Valence bonds for a Heisenberg magnet on a graph of five sites and seven bonds

Site i has spin sᵢ and spin vector Sᵢ (ħ = 1). Enclose the lowest level E₀ of total spin 1/2, for
  (a) H = S₁·S₂ + S₁·S₃ + 2S₁·S₄ + S₂·S₃ + 2S₂·S₄ + 2S₃·S₄ + S₄·S₅, with all spins 1/2
  (b) H = S₁·S₂ + 2S₁·S₃ + S₁·S₄ + S₂·S₃ + S₂·S₄ + S₃·S₄ + S₄·S₅, with all spins 1/2
  (c) H = S₁·S₂ + 5S₁·S₃ + 3S₁·S₄ + 5S₂·S₃ + S₂·S₄ + 5S₃·S₄ + 5S₄·S₅, with all spins 1/2

Bounds, including those on percentages, are rounded outwards (lower ones down, upper ones up). Percentages come from the rounded numbers as printed.

(a) Let (i j) be the singlet ↑ᵢ↓ⱼ − ↓ᵢ↑ⱼ, and let the unpaired spin point up. A basis is a = (1 2)(3 4), b = (2 3)(4 5), c = (1 2)(4 5), d = (1 4)(2 3), e = (2 5)(3 4). The operator Tᵢⱼ = ½ − 2Sᵢ·Sⱼ is 1 minus the swap, and crossed bonds reduce by (1 3)(2 4) = (1 2)(3 4) + (1 4)(2 3) and (1 3)↑₂ = (1 2)↑₃ + (2 3)↑₁. It turns a, b, c, d, e into
  T₁₂: 2a, −c, 2c, −a, −a
  T₁₃: a + d, b + c, b + c, a + d, −a − b − c − d
  T₁₄: −d, −d, a + b + c + d + e, 2d, a + b + c + d + e
  T₂₃: −d, 2b, −b, 2d, −b
  T₂₄: a + d, b + e, −a − b − d − e, a + d, b + e
  T₃₄: 2a, −e, −a, −a, 2e
  T₄₅: −c, 2b, 2c, −b, −b
Here H = 5/2 + K/2 with K = −T₁₂ − T₁₃ − 2T₁₄ − T₂₃ − 2T₂₄ − 2T₃₄ − T₄₅, and
  Ka = −9a + c
  Kb = −7b + 2d
  Kc = 2a − 7c
  Kd = b − 9d
  Ke = −b − c − d − 8e

The characteristic polynomial is x⁵ + 40x⁴ + 634x³ + 4976x² + 19337x + 29768 = (x + 8)(x² + 16x + 61)². The lowest root is −8 − √3 ≈ −9.7321. Hence E₀ = −3/2 − √3/2 ≈ −2.3660. The best single pairing, (1 2)(3 4), has −9/4, so resonance supplies about 4.9% of E₀.

(b) Here H = 2 + K/2 with K = −T₁₂ − 2T₁₃ − T₁₄ − T₂₃ − T₂₄ − T₃₄ − T₄₅, and
  Ka = −7a + c − d
  Kb = −7b − c + d
  Kc = a − b − 7c
  Kd = −a + b − 7d
  Ke = 2a + 2b + c + d − 4e

The characteristic polynomial is x⁵ + 32x⁴ + 402x³ + 2476x² + 7469x + 8820 = (x + 4)(x + 5)(x + 7)²(x + 9). The lowest root is −9. Hence E₀ = −5/2 = −2.5. The best single pairing, (1 3)(2 4), has −9/4, so resonance supplies about 10% of E₀. An eigenvector is a − b − c + d.

(c) Here H = 25/4 + K/2 with K = −T₁₂ − 5T₁₃ − 3T₁₄ − 5T₂₃ − T₂₄ − 5T₃₄ − 5T₄₅, and
  Ka = −18a + 5c + 2d
  Kb = −26b − 4c + 3d + 4e
  Kc = 3a − 2b − 20c − 2d − 2e
  Kd = 5b − 22d
  Ke = 3a + 11b + 2c + 2d − 14e

The characteristic polynomial is x⁵ + 100x⁴ + 3882x³ + 72960x² + 662281x + 2318460. At x = −30.01 − u, it is −(u⁵ + 50.05u⁴ + 884.001u³ + 6446.49…u² + 16209.66…u + 131.45…), which has no zero for u ≥ 0, and at x = −30 it has the other sign, 30. So the lowest root lies between −30.01 and −30. Hence −8.755 ≤ E₀ ≤ −8.75. The best single pairing, (1 3)(4 5), has −15/2, so resonance supplies between 14% and 15% of E₀.